Hydrogen in a hard sphere with a rhombic field

In atomic units and without spin, H = ½p² − 1/r + 8(x² − y²) in the continuum ball r < 1, with ψ = 0 at its wall. Enclose E, the lowest level with L_z ≡ 0 mod 2, even parity in y and odd parity in z. Levels are counted within that sector.

Bounds are rounded outwards (lower ones and floors down, upper ones up). Gaps come from the printed numbers.

Split off U = 8(x² − y²), which is at least −8 in the ball. The rest separates, and local energies bound its first levels:
level | orbital (m) | at least | with U = −8
1 | 2p (0) | 8.22 | 0.22
2 | 4f (0) | 22.89 | 14.89
3 | 4f (2) | 22.89 | 14.89
4 | 3p (0) | 27.47 | 19.47
5 | 6h (0) | 42.37 | 34.37

Try f = r(1 − r)Y(1, 0), where Y(ℓ, m) are normalized spherical harmonics with Condon–Shortley signs, taken real and going as cos mφ.
  (x² − y²)Y(1, 0) = r²[(2√35/35)Y(3, 2)], and ⟨r²⟩ = 5/12.
With ⟨½p²⟩ = 21/2 and ⟨1/r⟩ = 7/4, E ≤ 10.5 − 1.75 ≤ 8.75, and the variance is 33.49. Temple's bound E ≥ ⟨H⟩ − variance/(ρ − ⟨H⟩) needs a floor ρ under level 2 but above ⟨H⟩, and 14.89 is one.

To raise it, replace U by sU − 8(1 − s), so that every level rises with s. A floor ρ for one level then stays valid at larger s. There, each negative root of (H − ρ)v = μ(H − ρ)²v in a basis gives a floor ρ + 1/μ for one of the levels below (Lehmann). With 168 polynomials, and each s chosen beforehand from their Ritz values:
s | floor used | new floors, from level 1 | seconds, given the matrices
1 | 34.37 for level 5 | 8.14, 21.46, 24.08, 27.58 | 0.01
With ρ = 21.46 as the floor for level 2, the single function f gives E ≥ 8.750 − 33.49/12.71 ≥ 6.1. Four orthogonal functions, each normalized, do better:
function | row of H | row of H² | coefficient
r(1 − r)Y(1, 0) | 8.750, 3.292, 1.246, 0 | 110.052, 231.644, 47.956, 22.040 | 100
r(1 − r)(r − 5/8)Y(1, 0) | 3.292, 30.450, 0.965, 0.927 | 231.644, 1466.090, 74.775, 119.504 | −18
r³(1 − r)Y(3, 2) | 1.246, 0.965, 26.125, 11.709 | 47.956, 74.775, 1071.118, 2056.246 | −5
r³(1 − r)(r − 3/4)Y(3, 2) | 0, 0.927, 11.709, 65.542 | 22.040, 119.504, 2056.246, 8399.803 | 1
That mixture has ⟨H⟩ ≈ 85010.505/10350 ≈ 8.214, ⟨H²⟩ ≈ 721839.409/10350 ≈ 69.743 and variance 2.27, so 8.04 ≤ E ≤ 8.22.

Lehmann's lower bound is Temple's for the best mixture. Here it and Ritz's upper bound use polynomials in r, x, y and z that vanish at the wall, and Δ ≈ 13.3 is the distance to level 2.
degree | functions | Lehmann from 14.89 | Lehmann from 21.46 | Ritz | gap/Δ | seconds, given the matrices
2 | 1 | 3.2 | 6.1 | 8.8 | 0.20 | 0.004
3 | 2 | 7.79 | 8.03 | 8.27 | 0.018 | 0.004
4 | 5 | 8.03 | 8.117 | 8.159 | 0.0032 | 0.005
5 | 8 | 8.1370 | 8.1397 | 8.1412 | 1.1e-4 | 0.005
6 | 14 | 8.1386 | 8.14026 | 8.14073 | 3.5e-5 | 0.006
8 | 30 | 8.1405880 | 8.1405951 | 8.1405980 | 2.2e-7 | 0.007

The best function has ⟨x² − y²⟩ ≈ −0.0209 (f has 0), and its largest weights are 0.9943 on Y(1, 0), 0.0056 on Y(3, 2), 4.8e-5 on Y(3, 0), 1.0e-5 on Y(5, 4) and 8.3e-7 on Y(5, 0) (uncertified).

Scaling the applied field:
factor | steps in s | level 2's floor before | after | lower | upper
0.1 | 0 | 22.09 | 22.09 | 8.2223 | 8.2224
0.3 | 1 | 20.49 | 22.48 | 8.2157 | 8.2158
0.7 | 2 | 17.29 | 21.22 | 8.1829 | 8.1830
1 | 1 | 14.89 | 21.46 | 8.1405 | 8.1406
1.3 | 1 | 12.49 | 20.99 | 8.0826 | 8.0827